Anticommuting sets for the transverse-field Ising model on the complete graph of five sites

Each site has a spin ½ with Pauli matrices X, Y, Z, and a string is a product of these. Enclose the lowest eigenvalue E₀ of
  (a) H = −2Z₁Z₂ − Z₁Z₃ − 2Z₁Z₄ − Z₁Z₅ − 2Z₂Z₃ − Z₂Z₄ − 2Z₂Z₅ − 2Z₃Z₄ − Z₃Z₅ − 2Z₄Z₅ − 5X₁ − 5X₂ − 5X₃ − 5X₄ − 5X₅
  (b) H = −2Z₁Z₂ − 2Z₁Z₃ − 2Z₁Z₄ − 2Z₁Z₅ − 2Z₂Z₃ − 2Z₂Z₄ − 2Z₂Z₅ − 2Z₃Z₄ − 2Z₃Z₅ − 2Z₄Z₅ − X₁ − X₂ − X₃ − X₄ − X₅

Bounds are rounded outwards (lower ones down, upper ones up). Percentages come from the rounded numbers as printed.

(a) Giving each term its own lowest eigenvalue, E₀ ≥ −41. These terms anticommute:
  Z₁Z₂ with X₁, X₂
  Z₁Z₃ with X₁, X₃
  Z₁Z₄ with X₁, X₄
  Z₁Z₅ with X₁, X₅
  Z₂Z₃ with X₂, X₃
  Z₂Z₄ with X₂, X₄
  Z₂Z₅ with X₂, X₅
  Z₃Z₄ with X₃, X₄
  Z₃Z₅ with X₃, X₅
  Z₄Z₅ with X₄, X₅
A sum Σ aP of mutually anticommuting strings squares to Σ a², so it is at least −√(Σ a²). Splitting the terms into such groups,
  −5X₁ − 2Z₁Z₂ ≥ −√(25 + 4) = −√29
  −5X₂ − 2Z₂Z₃ ≥ −√(25 + 4) = −√29
  −5X₃ − 2Z₃Z₄ ≥ −√(25 + 4) = −√29
  −5X₄ − 2Z₁Z₄ ≥ −√(25 + 4) = −√29
  −5X₅ − 2Z₂Z₅ ≥ −√(25 + 4) = −√29
  −Z₁Z₃ − Z₂Z₄ − Z₁Z₅ − Z₃Z₅ − 2Z₄Z₅ ≥ −6 (term by term)
and E₀ ≥ −6 − 5√29 ≥ −32.9259.

Putting a = ⟨P⟩ gives Σ⟨P⟩² ≤ 1 on any such set. These inequalities can be added with weights, even where the sets overlap. The weighted sets
  4 × {Z₁Z₂, X₁}
  2 × {Z₁Z₃, X₁}
  4 × {Z₂Z₃, X₂}
  1 × {Z₁Z₄, X₁}
  3 × {Z₁Z₄, X₄}
  2 × {Z₂Z₄, X₂}
  4 × {Z₃Z₄, X₃}
  2 × {Z₁Z₅, X₅}
  4 × {Z₂Z₅, X₅}
  2 × {Z₃Z₅, X₃}
  3 × {Z₄Z₅, X₄}
  1 × {Z₄Z₅, X₅}
add up to 4⟨Z₁Z₂⟩² + 2⟨Z₁Z₃⟩² + 4⟨Z₁Z₄⟩² + 2⟨Z₁Z₅⟩² + 4⟨Z₂Z₃⟩² + 2⟨Z₂Z₄⟩² + 4⟨Z₂Z₅⟩² + 4⟨Z₃Z₄⟩² + 2⟨Z₃Z₅⟩² + 4⟨Z₄Z₅⟩² + 7⟨X₁⟩² + 6⟨X₂⟩² + 6⟨X₃⟩² + 6⟨X₄⟩² + 7⟨X₅⟩² ≤ 32. By Cauchy–Schwarz, with each squared coupling divided by its coefficient in that sum,
  ⟨H⟩² ≤ 32·(4/4 + 1/2 + 4/4 + 1/2 + 4/4 + 1/2 + 4/4 + 4/4 + 1/2 + 4/4 + 25/7 + 25/6 + 25/6 + 25/6 + 25/7) = 6192/7,
so E₀ ≥ −29.7418.

For an upper bound, take these blocks side by side (unnormalized, with Z = 1 on ↑):
  2|↑↑↑⟩ + 2|↑↑↓⟩ + 2|↑↓↑⟩ + 3|↑↓↓⟩ + 2|↓↑↑⟩ + 3|↓↑↓⟩ + 3|↓↓↑⟩ + 6|↓↓↓⟩ on sites 1, 2 and 5, with ⟨X₁⟩ = ⟨X₂⟩ = ⟨X₅⟩ = 68/79, ⟨Z₁⟩ = ⟨Z₂⟩ = ⟨Z₅⟩ = −37/79, ⟨Z₁Z₂⟩ = ⟨Z₁Z₅⟩ = ⟨Z₂Z₅⟩ = 27/79
  2|↑↑⟩ + 3|↑↓⟩ + 3|↓↑⟩ + 6|↓↓⟩ on sites 3 and 4, with ⟨X₃⟩ = ⟨X₄⟩ = 24/29, ⟨Z₃⟩ = ⟨Z₄⟩ = −16/29, ⟨Z₃Z₄⟩ = 11/29
A term's mean is the product of its parts' means in the blocks. This gives ⟨H⟩ = −2·(27/79) − (−37/79)·(−16/29) − 2·(−37/79)·(−16/29) − 27/79 − 2·(−37/79)·(−16/29) − (−37/79)·(−16/29) − 2·(27/79) − 2·(11/29) − (−16/29)·(−37/79) − 2·(−16/29)·(−37/79) − 5·(68/79) − 5·(68/79) − 5·(24/29) − 5·(24/29) − 5·(68/79) ≤ −25.9803.

Hence −29.7418 ≤ E₀ ≤ −25.9803, a gap of 14% of the trial energy's depth below the spectrum's mean (at 0). Numerically (uncertified) E₀ ≈ −27.3036, so the lower bound has 65% of the slack. In the numerical ground state the sets have Σ⟨P⟩² ≈ 0.89, 0.86, 0.86, 0.89, 0.86, 0.85, 0.89, 0.86, 0.89, 0.86, 0.86, 0.89. Equality in the bound would need, among other things, ⟨Z₁Z₂⟩ ≈ 0.54, ⟨Z₁Z₄⟩ ≈ 0.54 and ⟨Z₂Z₃⟩ ≈ 0.54, where that state has 0.37, 0.37 and 0.37.

(b) Term by term, E₀ ≥ −25. Grouping the terms,
  −X₁ − 2Z₁Z₂ ≥ −√(1 + 4) = −√5
  −X₂ − 2Z₂Z₃ ≥ −√(1 + 4) = −√5
  −X₃ − 2Z₁Z₃ ≥ −√(1 + 4) = −√5
  −X₄ − 2Z₁Z₄ ≥ −√(1 + 4) = −√5
  −X₅ − 2Z₁Z₅ ≥ −√(1 + 4) = −√5
  −2Z₂Z₄ − 2Z₃Z₄ − 2Z₂Z₅ − 2Z₃Z₅ − 2Z₄Z₅ ≥ −10 (term by term)
and E₀ ≥ −10 − 5√5 ≥ −21.1804.

The weighted sets
  1 × {Z₁Z₂, X₁}
  1 × {Z₁Z₃, X₁}
  1 × {Z₂Z₃, X₂}
  1 × {Z₁Z₄, X₄}
  1 × {Z₂Z₄, X₂}
  1 × {Z₃Z₄, X₃}
  1 × {Z₁Z₅, X₅}
  1 × {Z₂Z₅, X₅}
  1 × {Z₃Z₅, X₃}
  1 × {Z₄Z₅, X₄}
add up to ⟨Z₁Z₂⟩² + ⟨Z₁Z₃⟩² + ⟨Z₁Z₄⟩² + ⟨Z₁Z₅⟩² + ⟨Z₂Z₃⟩² + ⟨Z₂Z₄⟩² + ⟨Z₂Z₅⟩² + ⟨Z₃Z₄⟩² + ⟨Z₃Z₅⟩² + ⟨Z₄Z₅⟩² + 2⟨X₁⟩² + 2⟨X₂⟩² + 2⟨X₃⟩² + 2⟨X₄⟩² + 2⟨X₅⟩² ≤ 10. By Cauchy–Schwarz,
  ⟨H⟩² ≤ 10·(4 + 4 + 4 + 4 + 4 + 4 + 4 + 4 + 4 + 4 + 1/2 + 1/2 + 1/2 + 1/2 + 1/2) = 425,
so E₀ ≥ −5√17 ≥ −20.6156.

For an upper bound, take the uniform mixture with Z₁Z₂ = Z₁Z₃ = Z₂Z₄ = Z₂Z₅ = 1. Only products of the fixed strings have nonzero means, so ⟨Z₁Z₄⟩ = ⟨Z₁Z₅⟩ = ⟨Z₂Z₃⟩ = ⟨Z₃Z₄⟩ = ⟨Z₃Z₅⟩ = ⟨Z₄Z₅⟩ = 1, ⟨X₁⟩ = ⟨X₂⟩ = ⟨X₃⟩ = ⟨X₄⟩ = ⟨X₅⟩ = 0. This gives ⟨H⟩ = −2 − 2 − 2 − 2 − 2 − 2 − 2 − 2 − 2 − 2 = −20.

Hence −20.6156 ≤ E₀ ≤ −20, a gap of 3.1% of the trial energy's depth below the spectrum's mean (at 0). Numerically E₀ ≈ −20.3137, so the upper bound has 51% of the slack. In the ground state the sets have Σ⟨P⟩² ≈ 0.98, 0.98, 0.98, 0.98, 0.98, 0.98, 0.98, 0.98, 0.98, 0.98. Equality in the bound would need, among other things, ⟨X₁⟩ ≈ 0.24, ⟨X₂⟩ ≈ 0.24 and ⟨X₃⟩ ≈ 0.24, where that state has 0.13, 0.13 and 0.13.